Barta bounds for the 3dδ level of Li²⁺ beside an antiproton at R = 6

An electron in ℝ³ has H = −½Δ − 3/r_A + 1/r_B in atomic units, with A and B fixed 6 apart. With ξ = (r_A+r_B)/6 and η = (r_B−r_A)/6, 3dδ is ρ²e^(2iφ)f(ξ)g(η), in cylindrical ρ and φ, where f has no node and g has no node. We enclose its energy E without any integral.

Bounds are rounded outwards (lower ones down, upper ones up). Gaps come from the printed bounds.

For E = −(1/18)p², 2r_Ar_B(H−E) acts on fg as the sum of
X = −(ξ²−1)∂² − 6ξ∂ + p²(ξ²−1) − 12ξ and Y = −(1−η²)∂² + 6η∂ + p²(1−η²) − 24η.
X's lowest eigenvalue α and Y's lowest β grow with p and cancel at 3dδ, so α + β ≥ 0 at some p proves E ≥ −(1/18)p². By Barta's inequality they lie within the ranges of Xf/f and Yg/g for positive trial functions.

From below, take p = 2.53, t = (ξ−1)/(ξ+1) in [0,1), and f = (ξ+1)^(−0.62) e^(−2.53ξ)h(t). Then Xf/f has the term (5.06×2.38 − 12)ξ ≥ 0.0428, and the rest is 4.9972 + 0.8556t − [t(1−t)²h″ + (3 − 13.36t + 0.24t²)h′]/h. Put h = exp(∫v dt) with v = −0.06. That makes the rest
5.1772 + 0.0504t + 0.0216t² − 0.0036t³,
which runs from 5.1772 at t = 0 to 5.2456 at 1. Adding the ξ term's 0.0428, α ≥ 5.220.
Put g = exp(∫v dη) with v = 3.38 − 0.24η. Then Yg/g = 6.4009 − 24η − 6.4009η² − (1−η²)(11.1844 − 1.6224η + 0.0576η²) + 6η(3.38 − 0.24η)
= −4.7835 − 2.0976η + 3.2859η² − 1.6224η³ + 0.0576η⁴,
whose turning and end values are 2.2800 at η = −1, −5.2100 at 0.50, −5.1542 at 0.92 and −5.1600 at 1. So β ≥ −5.211, α + β ≥ 0.009, and E ≥ −(1/18)(2.53)² ≥ −0.3557. Here and below, coefficients are shown rounded, but each step and value uses the exact ones.

From above, take p = 2.47, and f = (ξ+1)^(−0.58) e^(−2.47ξ)h(t). Then Xf/f has the term (4.94×2.42 − 12)ξ ≤ −0.0452, and the rest is 4.605 + 0.824t − [t(1−t)²h″ + (3 − 13.04t + 0.16t²)h′]/h. Put h = exp(∫v dt) with v = −0.06. That makes the rest
4.785 + 0.038t + 0.017t² − 0.004t³,
which runs from 4.785 at t = 0 to 4.836 at 1. Adding the ξ term's −0.0452, α ≤ 4.80.
Put g = exp(∫v dη) with v = 3.88 − 0.94η. Then Yg/g = 6.101 − 24η − 6.101η² − (1−η²)(14.114 − 7.294η + 0.884η²) + 6η(3.88 − 0.94η)
= −8.014 + 6.574η + 1.490η² − 7.294η³ + 0.884η⁴,
whose turning and end values are −4.920 at η = −1, −9.974 at −0.47, −4.955 at 0.66 and −6.360 at 1. So β ≤ −4.92, α + β ≤ −0.12, and E ≤ −(1/18)(2.47)² ≤ −0.338.

At p = 2.53, α's floor 5.220 becomes 5.04 without the coefficient −0.06. At p = 2.53, β's floor −5.211 becomes −25.44 without the coefficient 3.38 and −5.72 without the coefficient −0.24.

Tuning p and the polynomials in the two exponents, of the listed degrees in t and η, gives these bounds on E. It starts from a fit to the finite-difference results below. The slack is how far the floors lie under α and β at the true p.
degrees | lower | upper | gap/(−E) | slack under α, β | time
0, 0 | −1.45 | −0.02 | 405% | 0.2, 19 | 2 ms
0, 1 | −0.363 | −0.221 | 40% | 0.2, 0.2 | 20 ms
1, 2 | −0.3542 | −0.3443 | 2.8% | 0.0002, 0.03 | 50 ms
1, 3 | −0.3536 | −0.3517 | 0.54% | 0.0002, 0.004 | 50 ms
2, 4 | −0.35347 | −0.35326 | 0.059% | 2×10⁻⁵, 0.0009 | 70 ms
3, 6 | −0.3534387 | −0.3534306 | 0.0023% | <10⁻⁶, 5×10⁻⁵ | 0.1 s
4, 8 | −0.35343760 | −0.35343676 | 0.00024% | <10⁻⁶, 2×10⁻⁵ | 0.1 s

Finite differences, uncertified, give E ≈ −0.353437 and α = −β ≈ 5.190. At degree 2, the best Yg/g touches its floor at 0.53 (weight 0.80) and 1.00 (weight 0.20), the weights being the Lagrange multipliers of the search for the highest floor. As a distribution these have ⟨η⟩ = 0.62 and ⟨η²⟩ = 0.42, against the true 0.62 and 0.43.